Bounds on ground-state correlations in the Hubbard model on the square-octagon lattice at n = 1

Spin-½ electrons move on an infinite two-dimensional lattice with sites A, B, C and D in each cell. Each cell's bonds, with the far end's cell offset in brackets, are of two types:
  α (in squares): A–B, A–D, B–C, C–D
  β (between squares): A–C(1,0), B–D(0,1)
Each site has three bonds.

  H = −Σ_bonds t T_ij + Σ_sites (U/2) q_i²,

with T_ij = Σ_σ (c†_iσ c_jσ + h.c.) and q_i = n_i − 1. Here t = 1 and U = 3. There is n = 1 electron per site, and e is the ground-state energy per site. What can be proved about ⟨q(A00)²⟩ and ⟨T(A00,B00)⟩ and about other local means, in any ground state averaged over the translations and point symmetries of H? Sites are named by position, so B10 is site B of cell (1,0).

Bounds and proved ranges are rounded outwards (lower ends down, upper ends up), and a tiny safety margin can shift even round values. Percentages and ratios come from the printed numbers.

Averaging also over spin rotations and the particle–hole symmetry changes none of the means bounded here. The state's expectation values (moments) have the given density, and obey four more kinds of constraint. Minimizing and maximizing a mean over all symmetric moments that do so is a semidefinite program, whose dual certifies the range.

Positivity: ⟨O†O⟩ ≥ 0 for every O on one bond, and for all linear combinations of the following. Operators are taken from windows: those of radius 0 to 3, counted in bonds, around the site A00 hold 1, 4, 9 and 17 sites. The largest supplies c_i; b_i. That of radius 2 supplies S_i; {n_i, n_i²}; c_i c_i; c†_i c_j; c_i c_j; q_i c_j; S_i c_j; c†_i c_j c_j; S_i S_j. Here a pair i, j is a bond; b_iσ = (2n_i,−σ − 1)c_iσ; S is the spin. Adjoints and all spin components are included. Positivity is also imposed for all O on the sites A00 B00 C00 D01. These involve 768 moments and give e ≥ −0.944.

Energy: a ground state lies below every trial state. Uncorrelated sites, filled at random so as to minimize just the on-site terms, have energy 0. A Hartree–Fock state in a doubled cell (local spins up to 0.29, hardly any net spin) gives e ≤ −0.788. Separate strips holding 11/12 of the bonds, in matrix-product states of bond dimension 120, give e ≤ −0.787. So the moments' energy is held below −0.788.

Stationarity: ⟨[H, O]⟩ = 0 for every number-conserving O. A search among O of low degree gave 22 independent equations with no new moments, raising the bound to −0.937. Examples follow. We write P_ij = c†_i↑ c†_i↓ c_j↓ c_j↑ + h.c., X_ij = Σ_σ (c†_iσ c_jσ + h.c.)(n_i,−σ − ½), Y_ij = Σ_σ (c†_iσ c_jσ + h.c.)(n_i,−σ − n_j,−σ)², S_ij = ½ c†_i σ c_j + h.c. (σ being the Pauli matrices) and R_kij = c†_k↑ c†_k↓ (c_i↓ c_j↑ + c_j↓ c_i↑) + h.c.
O = Σ_σ (n_i,−σ − ½) c†_iσ c_jσ − h.c., with i = C10, j = A00, gives after merging equivalent terms
  −1 + 2⟨q(A00)²⟩ + 2⟨X(A00,B10)⟩ − ⟨q(A00) q(C10)⟩ + 4⟨S(A00)·S(C10)⟩ + 2⟨P(A00,C10)⟩ + 1.5⟨Y(A00,C10)⟩ − ⟨q(C10) T(A00,B10)⟩ + 4⟨S(C10)·S(A00,B10)⟩ + 2⟨R(C10,A00,B10)⟩ = 0.
Without stationarity, the moments found at the lowest and highest ⟨q(A00)²⟩ make it −1.41 and 1.35.
O = Σ_σ (n_i,−σ − ½) c†_iσ c_jσ − h.c., with i = B00, j = A00, gives after merging equivalent terms
  −1 + 2⟨q(A00)²⟩ − ⟨q(A00) q(B00)⟩ + 4⟨S(A00)·S(B00)⟩ + 2⟨P(A00,B00)⟩ + 1.5⟨Y(A00,B00)⟩ + ⟨X(A00,C00)⟩ + ⟨X(A00,D01)⟩ − 0.5⟨q(B00) T(A00,C00)⟩ + 2⟨S(B00)·S(A00,C00)⟩ + ⟨R(B00,A00,C00)⟩ − 0.5⟨q(B00) T(A00,D01)⟩ + 2⟨S(B00)·S(A00,D01)⟩ + ⟨R(B00,A00,D01)⟩ = 0.
Without stationarity, the moments found at the lowest and highest ⟨q(A00)²⟩ make it −1.14 and 0.80.

Stability: the state is a ground state of H − μN for some chemical potential μ, so ⟨O†[H − μN, O]⟩ ≥ 0. This is imposed for linear combinations of one-site operators from the window of radius 2. Particle–hole symmetry allows μ = 0, so they may add or remove particles. For Hermitian O it is the sum rule ⟨[O, [H, O]]⟩ ≥ 0:
  O = q(A00) gives 2⟨T(A00,B00)⟩ + ⟨T(A00,C10)⟩ ≥ 0.

The table has the proved ranges as constraints are added, and then as some are weakened again.
constraints | ⟨q(A00)²⟩ | ⟨T(A00,B00)⟩ | seconds
single bonds and energy | 0.018 to 0.861 | 0.287 to 2.000 | <0.1
positivity and energy | 0.121 to 0.492 | 0.380 to 0.996 | 4
+ stationarity | 0.202 to 0.442 | 0.457 to 0.956 | 4
+ stability | 0.202 to 0.438 | 0.458 to 0.955 | 4
no energy ceiling | 0.085 to 0.440 | 0.237 to 0.960 | 4
no energy ceiling and no stability | 0.000 to 1.000 | −0.981 to 0.981 | 3
For ⟨q(A00)²⟩, stationarity narrows the range by 35%, and stability then narrows it by 1.7%. With no ceiling it is 1.5 times as wide, and there stability cuts 65% of the range. For ⟨T(A00,B00)⟩, stationarity narrows the range by 19%. With no ceiling it is 1.5 times as wide, and there stability cuts 63% of the range.

With all constraints, the proved ranges are these, beside uncertified values.
mean | bonds apart | proved range | best trial state
⟨q(A00)²⟩ | 0 | 0.202 to 0.438 | 0.330
⟨T(A00,B00)⟩ | 1 | 0.458 to 0.955 | 0.792
⟨T(A00,C10)⟩ | 1 | 0.492 to 1.519 | 0.983
⟨S(A00)·S(B00)⟩ | 1 | −0.355 to 0.049 | −0.144
⟨S(A00)·S(C10)⟩ | 1 | −0.486 to 0.039 | −0.176
⟨S(A00)·S(D01)⟩ | 2 | −0.290 to 0.179 | 0.086
⟨S(A00)·S(C00)⟩ | 2 | −0.353 to 0.184 | 0.088
⟨q(A00) q(B00)⟩ | 1 | −0.172 to 0.043 | −0.078
⟨q(A00) q(C10)⟩ | 1 | −0.225 to 0.029 | −0.121
⟨q(A00) q(D01)⟩ | 2 | −0.140 to 0.136 | −0.003
⟨q(A00) q(C00)⟩ | 2 | −0.171 to 0.153 | −0.013
⟨P(A00,B00)⟩ | 1 | −0.033 to 0.151 | 0.078
⟨P(A00,C10)⟩ | 1 | −0.021 to 0.213 | 0.121

The sign of the spin correlation is left open for ⟨S(A00)·S(B00)⟩, ⟨S(A00)·S(C10)⟩, ⟨S(A00)·S(D01)⟩ and ⟨S(A00)·S(C00)⟩. The energy itself is known to 19% of the 0.788 gained over the uncorrelated sites: −0.937 ≤ e ≤ −0.788.